Weighted cluster bounds for the spinless t–V model on the square-kagome lattice at n = 5/6

Spinless fermions move on an infinite two-dimensional lattice with sites A, B, C, D, E and F in each cell. Each cell's bonds, with the far end's cell offset in brackets, are of two types:
  α: A–B, A–C, B–D, C–D
  β: A–E, A–F, B–E, C–F, E–C(1,0), E–D(1,0), F–B(0,1), F–D(0,1)
Each site has four bonds.

  H = Σ_bonds [−t T_ij + V n_i n_j],

with T_ij = c†_i c_j + h.c. and n_i = c†_i c_i. Here t = 1 and V = 1. There are n = 5/6 fermions per site, or 5 per cell, and e is the ground-state energy per site. How well do clusters of 2 to 14 sites bound e from below?

Bounds are rounded outwards (lower ones down, upper ones up), and a tiny safety margin can shift even round values. Unless stated otherwise, gaps and percentages come from the printed numbers.

Single bonds. Sharing each site's terms equally among its bonds writes H − μ Σ n_i, with μ = 8, as a sum of two-site operators h.
  α, 4 per cell (1 = A, 2 = B): h = −T_12 + n_1 n_2 − 2(n_1 + n_2). With N = 0 to 2 fermions the lowest levels are 0, −3 and −3.
  β, 8 per cell (1 = A, 2 = E): the same h as α.
A cell has ⟨Σ n_i⟩ = 5, so e ≥ [4 × (−3) + 8 × (−3) + 8 × 5]/6 ≥ 0.6666.

Upper bounds come from trial states. Uncorrelated sites, filled at random, have energy 25/18. A Hartree–Fock state with about equal densities on equivalent sites gives e ≤ 1.000001. Separate strips holding 11/12 of the bonds, in matrix-product states of bond dimension 20, give e ≤ 1.000598. A gap is the distance from a lower bound to 1.000001, relative to the energy 25/18 − 1.000001 ≈ 0.388888 gained over the uncorrelated sites.

Anderson's clusters. Averaging a ground state over the lattice's symmetries keeps its energy and gives equivalent terms equal means. The equivalent sites are A ~ B ~ C ~ D and E ~ F. So if a cluster operator h has the same total coefficient, for each type of term, as one cell of H − μ Σ n_i, then 6e − 5μ = ⟨h⟩, which is at least the lowest level λ of h over all sectors of particle number. Each bound has its own best μ, and a cluster's means refer to a mixture of the lowest states of h with the right density. The table gives the lower bound on e when each total is shared equally, and when the shares are optimized. Sites are named by position, so B10 is site B of cell (1,0).
row | sites | shape | bonds | largest sector | equal weights | optimized | gap | seconds
(a) | A00 B00 E00 | triangle | 1α 2β | 3 | 0.999999 | 0.999999 | 0.00051% | <0.1
(b) | A00 B00 C00 E00 | triangle, one dangling site | 2α 2β | 6 | 0.684375 | 0.999999 | 0.00051% | <0.1
(c) | A00 B00 C00 D00 E00 | triangle, 4-ring | 4α 2β | 10 | 0.565741 | 0.999999 | 0.00051% | <0.1
(d) | A00 B00 C00 E00 F00 | two triangles | 2α 4β | 10 | 0.696187 | 0.999999 | 0.00051% | <0.1
(e) | A00 B00 C00 D00 E00 F00 | two triangles, 4-ring | 4α 4β | 20 | 0.666666 | 0.999999 | 0.00051% | <0.1
(f) | E01 F10 A11 B11 C11 D11 E11 | three triangles, 4-ring | 4α 6β | 35 | 0.899220 | 0.999999 | 0.00051% | <0.1
(g) | E01 F10 A11 B11 C11 D11 E11 F11 | four triangles, 4-ring | 4α 8β | 70 | 0.999999 | 0.999999 | 0.00051% | <0.1
(h) | A01 B01 E01 F10 A11 B11 C11 D11 F11 | four triangles, 4-ring | 5α 8β | 126 | 0.749669 | 0.999999 | 0.00051% | 0.2
(i) | A01 E01 F10 A11 B11 C11 D11 E11 F11 | four triangles, 4-ring, one dangling site | 4α 9β | 126 | 0.820924 | 0.999999 | 0.00051% | 0.2
(j) | A01 B01 E01 F10 A11 B11 C11 D11 E11 F11 | five triangles, 4-ring | 5α 10β | 252 | 0.762228 | 0.999999 | 0.00051% | 0.3
(k) | A01 B01 E01 A10 C10 F10 A11 B11 C11 D11 E11 F11 | six triangles, 4-ring | 6α 12β | 924 | 0.756076 | 0.999999 | 0.00051% | 0.8
(l) | E01 E02 F10 A11 B11 C11 D11 E11 F11 A12 B12 C12 D12 E12 | seven triangles, two 4-rings | 8α 14β | 3432 | 0.859199 | 0.999999 | 0.00051% | 3
With equal weights (b), (c), (d), (e), (f), (h), (i), (j), (k) and (l) each lose to some smaller cluster. Once optimized, all rows tie.

Number the sites as listed, from 1. Row (b) has bonds α 12 13, β 14 24. In its certificate, at μ = 6, h is the sum over rows of the coefficient times the average of the operators.
operators | equal share | mean at equal shares (uncertified) | optimized coefficient, rounded
T_ij on α bonds, total −4:
  T_12 | 1/2 | −0.02 | −4
  T_13 | 1/2 | 0.24 | 0
T_ij on β bonds, total −8:
  T_14 | 1/2 | 0.54 | −4
  T_24 | 1/2 | 0.01 | −4
n_i n_j on α bonds, total 4:
  n_1 n_2 | 1/2 | 0.49 | −0.8
  n_1 n_3 | 1/2 | 0.46 | 4.8
n_i n_j on β bonds, total 8:
  n_1 n_4 | 1/2 | 0.35 | 3.6
  n_2 n_4 | 1/2 | 0.86 | 4.4
n_i on A, B, C and D, total −24:
  n_1 | 1/3 | 0.49 | −11.6
  n_2 | 1/3 | 1.00 | −7.6
  n_3 | 1/3 | 0.97 | −4.8
The terms that leave no choice add −12 n_4.
With 0, 1, 2, … fermions the lowest levels are about 0.00, −18.69, −24.000, −24.000, −24.000. The proved minimum gives e ≥ [−24.000001 + 6 × 5]/6 ≥ 0.999999. Equal weights let ⟨T_14⟩ exceed ⟨T_24⟩ by 0.53, and the optimum brings both to about 0.20.

Reweighting (b) gains 0.315624, or 99.999% of its gap at equal weights. By the unrounded bounds of separate runs, reweighting only n_i n_j gives 56% of that gain, only n_i gives 56% and only T_ij gives 31%. Reweighting all but n_i n_j gives over 99%, all but n_i gives 97% and all but T_ij gives 56%.

Result: 0.999999 ≤ e ≤ 1.000001, so the bounds meet to within a few units of the last digit. The lower bound comes from row (b), as worked above.